Stretching zero-point energy of ethaneselenol

Consider the 8 bonds of ethaneselenol (SMILES CC[SeH]), with the dihedral C–C–Se–H near 180°, leaving out all other motion: 1 is C–C (1.523 Å, a = 1.73 Å⁻¹); 2 is C–Se (1.987 Å, a = 1.52 Å⁻¹); 3 and 4 are C–H (1.099 Å, a = 1.97 Å⁻¹); 5 and 6 are C–H (1.102 Å, a = 1.94 Å⁻¹); 7 is C–H (1.103 Å, a = 1.94 Å⁻¹); 8 is Se–H (1.476 Å, a = 1.63 Å⁻¹). With Δrᵢ a bond's extension and aᵢ its Morse parameter, let xᵢ = aᵢΔrᵢ ∈ ℝ, pᵢ = −i∂/∂xᵢ and yᵢ = 1 − exp(−xᵢ). Wilson's kinetic matrix and B3LYP/def2-SVP force constants, rounded and without couplings under 0.4%, give symmetric matrices g and f. In cm⁻¹, H = p·gp + y·fy, with

p·gp = 8.41p₁² + 3.73p₂² + 70.4(p₃² + p₄²) + 68.2(p₅² + p₆² + p₇²) + 45p₈² − 2.5p₁p₂ − 3.5(p₁p₃ + p₁p₄ + p₁p₅ + p₁p₆ + p₃p₄) − 3.3(p₁p₇ + p₅p₆) − 2.6(p₂p₃ + p₂p₄) − 3.2(p₅p₇ + p₆p₇),
y·fy = 38400y₁² + 26900y₂² + 34400(y₃² + y₄²) + 35300(y₅² + y₆²) + 35100y₇² + 32200y₈² + 3300y₁y₂ + 1000(y₁y₃ + y₁y₄) + 1200(y₁y₅ + y₁y₆ + y₁y₇) + 640(y₂y₃ + y₂y₄) − 420y₂y₇ + 420y₃y₄ + 330y₅y₆ + 360(y₅y₇ + y₆y₇).

Bound its lowest eigenvalue E. All claims are about this model, not about experiment.

Bounds, including any figure marked "at least", are rounded outwards (lower ones down, upper ones up); within lower bounds, ε and d·η/2 are rounded up, and the bonds' energies down. The percentages below come from the printed numbers.

Uncoupled, each bond would be a Morse oscillator with energy √(gᵢᵢfᵢᵢ) − gᵢᵢ/4, in all 566.179 + 315.828 + 2·1538.601 + 2·1534.549 + 1530.147 + 1192.494 = 9750.948. Since |2gᵢⱼpᵢpⱼ| ≤ ε(gᵢᵢpᵢ² + gⱼⱼpⱼ²) for ε = |gᵢⱼ|/√(gᵢᵢgⱼⱼ), and likewise for f, paying for the cross terms leaves the shares (0.415, 0.614, 0.822, 0.822, 0.877, 0.877, 0.883, 1) of the gᵢᵢ and (0.869, 0.919, 0.968, 0.968, 0.972, 0.972, 0.964, 1) of the fᵢᵢ. So E ≥ 340.39 + 237.37 + 2·1373.69 + 2·1417.6 + 1412.4 + 1192.49 = 8765.23, and with one quantum in bond 2 the next level is at least 9236.53.

Completing a square with any vector field F(x) gives p·gp ≥ div F − F·g⁻¹F. Take F = N(y − η) for a matrix N with diagonal d, so that div F = Σdᵢ(1 − yᵢ), and put η = f⁻¹d/2. What remains is a quadratic form, and

E ≥ tr N − d·η/2 whenever f − Nᵀg⁻¹N ⪰ 0.

For N = diag(383.9, 211.4, 1467.1, 1467.1, 1480.8, 1480.8, 1478.2, 1203.7) that matrix has the pivots 19300, 13800, 2860, 2060, 2480, 1840, 1.88, 2.36, and E ≥ 9173 − 89.28. The choice N = √(gf) makes the matrix vanish. Its trace is half the sum of the harmonic frequencies 607.9, 1124.8, 2407.5, 3040.2, 3082.8, 3125.0, 3133.2, 3141.2, which before their rounding is at least 9831.271. It has d = (559.30, 309.42, 1555.37, 1555.37, 1550.81, 1550.81, 1546.44, 1203.74) and η = (0.00547, 0.00505, 0.0223, 0.0223, 0.0217, 0.0217, 0.0217, 0.0187), whose unrounded values give d·η/2 ≤ 98.720.

From above, take the product of exp(−bᵢ(1 − mᵢ)xᵢ + bᵢyᵢ), with b = (67.57, 84.92, 22.11, 22.11, 22.75, 22.75, 22.69, 26.75) and means ⟨y⟩ = m = (0.00558, 0.00518, 0.0224, 0.0224, 0.0217, 0.0217, 0.0218, 0.0187). Its energy is 4827.14 (kinetic) + 4826.33 (variances) + 99.21 (m·fm). Ritz's method multiplies it by polynomials in y. Each distance below is to the best opposite bound, 9732.551 or 9732.620, relative to the anharmonic correction 98.720.

method | bound | distance | time
N diagonal | ≥ 9083.72 | 657% | 30 ms
N on bonds that meet (34 entries) | ≥ 9726.9 | 5.8% | 50 ms
N full (64 entries) | ≥ 9732.551 | 0.070% | 20 ms
degree 0 (1 function) | ≤ 9752.7 | 20% | 50 ms
degree 2 (45 functions) | ≤ 9733.18 | 0.64% | 60 ms
degree 4 (495 functions) | ≤ 9732.634 | 0.084% | 90 ms
degree 6 (3003 functions) | ≤ 9732.620 | 0.070% | 200 ms

Temple's inequality cannot start, since 9236.53 is 496 below the trial energy. So 9732.551 ≤ E ≤ 9732.620 for ethaneselenol, and the uncoupled value is too high by at least 18.

Forcing some entries of N to zero, and maximizing its trace again, shows what the 5 kinds of pair with the largest |NᵢⱼNⱼᵢ| are worth; the loss is the fall in the lower bound. Couplings are relative to the geometric mean of the diagonal, and the correlation of the y's is the Ritz state's.

pairs | bonds | in g | in f | correlation | loss
(1,2) | C–C, C–Se | −0.223 | 0.051 | −0.137 | 78
(1,3) (1,4) | C–C, C–H | −0.072 | 0.014 | −0.038 | 75
(1,5) (1,6) | C–C, C–H | −0.073 | 0.016 | −0.040 | 71
(1,7) | C–C, C–H | −0.069 | 0.016 | −0.039 | 43
(5,6) | C–H, C–H | −0.024 | 0.005 | −0.014 | 30

For other masses, recalculate the full N, and the Ritz value at degree 6 with b and m adapted to the new g. A deuteron on bond 3 makes g₃₃ = 37.97 and 9325.131 ≤ E ≤ 9325.207. A deuteron on bond 5 makes g₅₅ = 36.75 and 9326.388 ≤ E ≤ 9326.462. A deuteron on bond 7 makes g₇₇ = 36.75 and 9327.679 ≤ E ≤ 9327.752. A deuteron on bond 8 makes g₈₈ = 22.8 and 9391.188 ≤ E ≤ 9391.258. In this model deuterium therefore prefers bond 3 (C–H), by at least 1.1 cm⁻¹.

Gaps and ratios use the printed bounds unless stated. Intermediate decimals and uncertified values are each rounded from full precision. The final lower bound is that of the full N, kept to eight decimals.